Order of two Bloch levels at Γ in a base-centred orthorhombic lattice with space group Cccm

A particle in the infinite continuum has H = −∇² + V, with

V = 4 C₁ + 2.5 C₂
C₁ = cos x cos y cos 2z
C₂ = sin x sin y cos 3z

The coordinates are the phases bᵢ·r of the conventional cell's reciprocal basis, so ∇² = ∂x² + 1.5∂y² + 0.5∂z², with energies in units of ħ²b₁²/2m. Reciprocal vectors G = (h, j, l) have integer entries with h + j even, and |G|² = h² + 1.5j² + 0.5l².

At Bloch vector k = (0, 0, 0), sector A is even under (x, y, z) → (−x, y, −z + π), and odd under (−x, y, z + π) and (x, −y, z + π). Sector B is even under (−x, −y, −z), and odd under (−x, y, z + π) and (x, −y, z + π). Bound their lowest levels, E_A and E_B, and Δ = E_B − E_A.

Bounds are rounded outwards (lower ones down, upper ones up), and each term in a sum's upper bound is rounded up. Percentages, and bounds on Δ for this V, come from the printed numbers.

Term by term V ≥ −(4×1 + 2.5×1) = −6.5, and subdividing the cell proves V ≥ v = −4.01.

Sector A has symmetrized waves of kinetic energy 0.5, 3, 4.5, …, of which five are needed.

function | kinetic energy t | mean square
f₁ = sin z | 0.5 | 1/2
f₂ = cos x cos y sin z | 3 | 1/8
f₃ = sin x sin y sin 2z | 4.5 | 1/8
f₄ = cos x cos y sin 3z | 7 | 1/8
f₅ = sin x sin y sin 4z | 10.5 | 1/8

C₁f₁ = −(1/2) f₂ + (1/2) f₄
C₂f₁ = −(1/2) f₃ + (1/2) f₅
Vf₁ = −2 f₂ − 1.25 f₃ + 2 f₄ + 1.25 f₅

So f₁ has energy θ = 0.5, and squared couplings (after normalization) w₂ = 2²/4 = 1, w₃ = 1.25²/4 = 0.390625, w₄ = 2²/4 = 1 and w₅ = 1.25²/4 = 0.390625. W = V − v is nonnegative with mean 4.01 in f₁, so Cauchy–Schwarz gives W ≥ |Wf₁⟩⟨Wf₁|/⟨f₁, Wf₁⟩ (Aronszajn). This rank-one term lifts the lowest level of −∇² + v from −3.51 to at least E, for any E between that and the next level, −1.01, at which Σ w/(t + v − E) ≤ 4.01²/(E + 3.51) − 4.01. At E = −1.36 the left side is 1/0.35 + 0.390625/1.85 + 1/4.35 + 0.390625/7.85 ≤ 2.858 + 0.212 + 0.230 + 0.050 = 3.350 and the right is at least 3.469, so E_A ≥ −1.36. V averages 0 in f₂, so f₁ + u f₂ has energy (0.5 − u + 0.75 u²)/(1 + 0.25 u²), and u = 0.7 gives E_A ≤ 0.15.

Sector B starts at t = 0.5, 2.5, 3, …, of which five are needed.

function | t | mean square
g₁ = cos z | 0.5 | 1/2
g₂ = cos x cos y cos z | 3 | 1/8
g₃ = sin x sin y cos 2z | 4.5 | 1/8
g₄ = cos x cos y cos 3z | 7 | 1/8
g₅ = sin x sin y cos 4z | 10.5 | 1/8

C₁g₁ = (1/2) g₂ + (1/2) g₄
C₂g₁ = (1/2) g₃ + (1/2) g₅
Vg₁ = 2 g₂ + 1.25 g₃ + 2 g₄ + 1.25 g₅

Here θ = 0.5, and w₂ = 2²/4 = 1, w₃ = 1.25²/4 = 0.390625, w₄ = 2²/4 = 1 and w₅ = 1.25²/4 = 0.390625. Now W has mean 4.01, and E = −1.52 lies between −3.51 and −1.51. The sum is 1/0.51 + 0.390625/2.01 + 1/4.51 + 0.390625/8.01 ≤ 1.961 + 0.195 + 0.222 + 0.049 = 2.427, against 4.01²/1.99 − 4.01 ≥ 4.07, so E_B ≥ −1.52. V averages 0 in g₂, so g₁ + u g₂ has energy (0.5 + u + 0.75 u²)/(1 + 0.25 u²), and u = −0.7 gives E_B ≤ 0.15.

So far −1.67 ≤ Δ ≤ 1.51, which leaves the order open. Now let P project on a sector's n functions of least kinetic energy, listed above or not. Ritz's upper bound ignores the rest. Schur's lower bound keeps the couplings to them, but lowers V to −4.01 among them. Aronszajn's lowers W = V + 4.01 ≥ 0 to WP(PWP)⁻¹PW, and also bounds the second level, which Temple's inequality needs.

sector | n | Ritz (upper) | Schur | Aronszajn | Temple | (upper − best lower)/splitting | time
A | 1 | 0.50 | −1.62 | −1.35 | no bound | 4.0×10⁴% | 4 ms
A | 5 | 0.04 | −0.34 | −0.30 | −0.81 | 7297% | 5 ms
A | 11 | −0.151 | −0.167 | −0.166 | −0.220 | 322% | 5 ms
A | 25 | −0.16201 | −0.16282 | −0.16279 | −0.16857 | 17% | 6 ms
A | 56 | −0.162674 | −0.162689 | −0.162689 | −0.162872 | 0.32% | 13 ms
A | 124 | −0.16268738 | −0.16268743 | −0.16268743 | −0.16268827 | 0.0011% | 34 ms
B | 1 | 0.50 | −1.62 | −1.52 | no bound | 4.3×10⁴% | 4 ms
B | 3 | 0.15 | −0.70 | −0.52 | −17.06 | 1.4×10⁴% | 4 ms
B | 7 | 0.04 | −0.35 | −0.30 | −0.81 | 7297% | 5 ms
B | 16 | −0.156 | −0.171 | −0.171 | −0.234 | 322% | 6 ms
B | 37 | −0.16690 | −0.16742 | −0.16741 | −0.17259 | 11% | 9 ms
B | 89 | −0.1673454 | −0.1673472 | −0.1673471 | −0.1673799 | 0.036% | 21 ms
B | 196 | −0.16734697 | −0.16734698 | −0.16734698 | −0.16734704 | 0.00021% | 79 ms

Hence −0.00465960 ≤ Δ ≤ −0.00465954, and B is lower. Among all the levels at this k (uncertified), E_A is band 3 and E_B is band 2.

First-order perturbation theory gives Δ = 0, missing the splitting. Second order gives 0.5 − 1/2.5 − 0.390625/4 − 1/6.5 − 0.390625/10 ≈ −0.19056 for A, which is provably too low, by about 598% of |Δ|. For B it gives 0.5 − 1/2.5 − 0.390625/4 − 1/6.5 − 0.390625/10 ≈ −0.19056, which is provably too low, by about 498% of |Δ|.

With λV in place of V, second order predicts Δ ≈ 0 at every λ.

λ | certified Δ
−1 | [−0.00466, −0.00465]
0.25 | [−0.000022, −0.000021]
0.5 | [−0.000335, −0.000334]
1 | [−0.00466, −0.00465]
2 | [−0.0373, −0.0372]
4 | [−0.122, −0.121]